Anharmonic zero-point energy of singlet SnBr₂

In dimensionless normal coordinates q ∈ ℝ³, without rotational and Coriolis terms, model singlet SnBr₂ by H = Σωᵢ(pᵢ² + qᵢ²)/2 + V₃ + V₄ + 0.002Σqᵢ⁶, with pᵢ = −i∂ᵢ. In cm⁻¹, ω₁ = 236 (Sn–Br stretch), ω₂ = 228 (Sn–Br stretch) and ω₃ = 75 (bend), and

V₃ = −5.1q₁³ − 3.2q₁²q₃ − 19q₁q₂² + 2.3q₁q₃² − 1.6q₃³,
V₄ = 0.13q₁⁴ + 1.2q₁²q₂² − 0.31q₁²q₃² + 0.2q₂⁴ − 0.49q₂²q₃² + 0.11q₃⁴.

These are the leading terms, rounded, of a fit to B3LYP/def2-TZVPP gradients, and the sextic wall is added by hand. Bound the lowest eigenvalue E. All claims are about this model, not about experiment.

Bounds, including any figure marked "at least", are rounded outwards (lower ones down, upper ones up), and the threshold for t is rounded up. Widths and percentages come from the printed numbers.

The wall is needed. Without it, the potential along q = t(1, 0, 1) is 155.5t² − 7.6t³ − 0.07t⁴, negative beyond t = 17.7, so a wave packet moved out there has arbitrarily low energy.

The harmonic ground state has energy 269.5, plus ¾(0.13 + 0.2 + 0.11) + ¼(1.2 − 0.31 − 0.49) = 0.43 from V₄ and 0.01125 from the wall. So E ≤ 269.94125. At second order, V₃'s mean slopes lower this by 16²/472 + 4²/150 = 0.6490, and its three-quantum states by 0.1746 (0.1304 from q₁q₂²). The result, 269.1177, is no bound.

For polynomials Wᵢ(q), ‖(∂ᵢ + Wᵢ)ψ‖² ≥ 0 says that pᵢ² ≥ ∂ᵢWᵢ − Wᵢ². So E ≥ L if the potential plus Σωᵢ(∂ᵢWᵢ − Wᵢ²)/2 − L is a sum of squares. A semidefinite program finds W and Gram matrices of sizes 13 and 7, which are then made exact and checked. The slack is the distance from L to the best upper bound, 269.1209, relative to the 0.820 by which the harmonic state lies above that.

terms in Wᵢ | coefficients | L | slack | time
linear | 7 | 208.3 | 7420% | 100 ms
linear, and qᵢ², qᵢ³ | 12 | 252.1 | 2080% | 100 ms
any quadratic (without qᵢ³) | 17 | 267.6 | 185% | 90 ms
cubic in qᵢ and one other mode | 30 | 269.081 | 4.9% | 100 ms
any cubic | 33 | 269.082 | 4.7% | 100 ms

Ritz's method gives E ≤ 269.295 with up to 2 quanta (10 states), 269.1211 with up to 4 quanta (35 states) and 269.1209 with up to 6 quanta (84 states). Up to 14 quanta change none of these digits.

The last certificate's largest terms are

W₁ ≈ 0.9992q₁ − 0.0469 − 0.0258q₂² − 0.0216q₁² − 0.0105q₁q₃
W₂ ≈ 0.9997q₂ − 0.0563q₁q₂ + 0.0017q₂q₃ + 0.0008q₁²q₂ − 0.0008q₂q₃²
W₃ ≈ 1.0004q₃ − 0.0353 − 0.0212q₃² + 0.0119q₁q₃ − 0.01q₁²

To first order, −19q₁q₂² calls for 2·(−19)/692 = −0.055 as the coefficient of q₁q₂ in W₂; the optimum has −0.056. The dual program is a relaxation: it minimizes the energy over moments of q that obey just these inequalities. The next table gives the fall in L when one Wᵢ alone is kept linear, and uncertified moments for linear W / cubic W / the best Ritz state.

mode | loss | ⟨q⟩ | ⟨q²⟩ | ⟨q⁴⟩
1 (236) | 13 | 0.028 / 0.068 / 0.068 | 0.645 / 0.507 / 0.507 | 31.13 / 0.71 / 0.77
2 (228) | 6.5 | 0 | 0.645 / 0.502 / 0.502 | 41.21 / 0.68 / 0.76
3 (75) | 2.2 | 0.058 / 0.054 / 0.054 | 0.745 / 0.505 / 0.505 | 38.00 / 0.76 / 0.77

Of the first row's slack, the second row (one-mode terms) removes 72%, and the fourth (those and pairs of modes) 99.934%. For this model of singlet SnBr₂, 269.082 ≤ E ≤ 269.1209, a width of 0.014% of E. The harmonic value 269.5 is too high by at least 0.37, and the second-order one is not excluded. With the wall raised from 0.002, the same methods give [269.115, 269.145] (width 0.030) at 0.006 and [269.171, 269.226] (width 0.055) at 0.02.

Gaps and ratios use the printed bounds unless stated. Intermediate decimals and uncertified values are each rounded from full precision, but the second-order result uses the printed terms. The final lower bound is the row 'any cubic', and needs its whole certificate, not just the terms printed.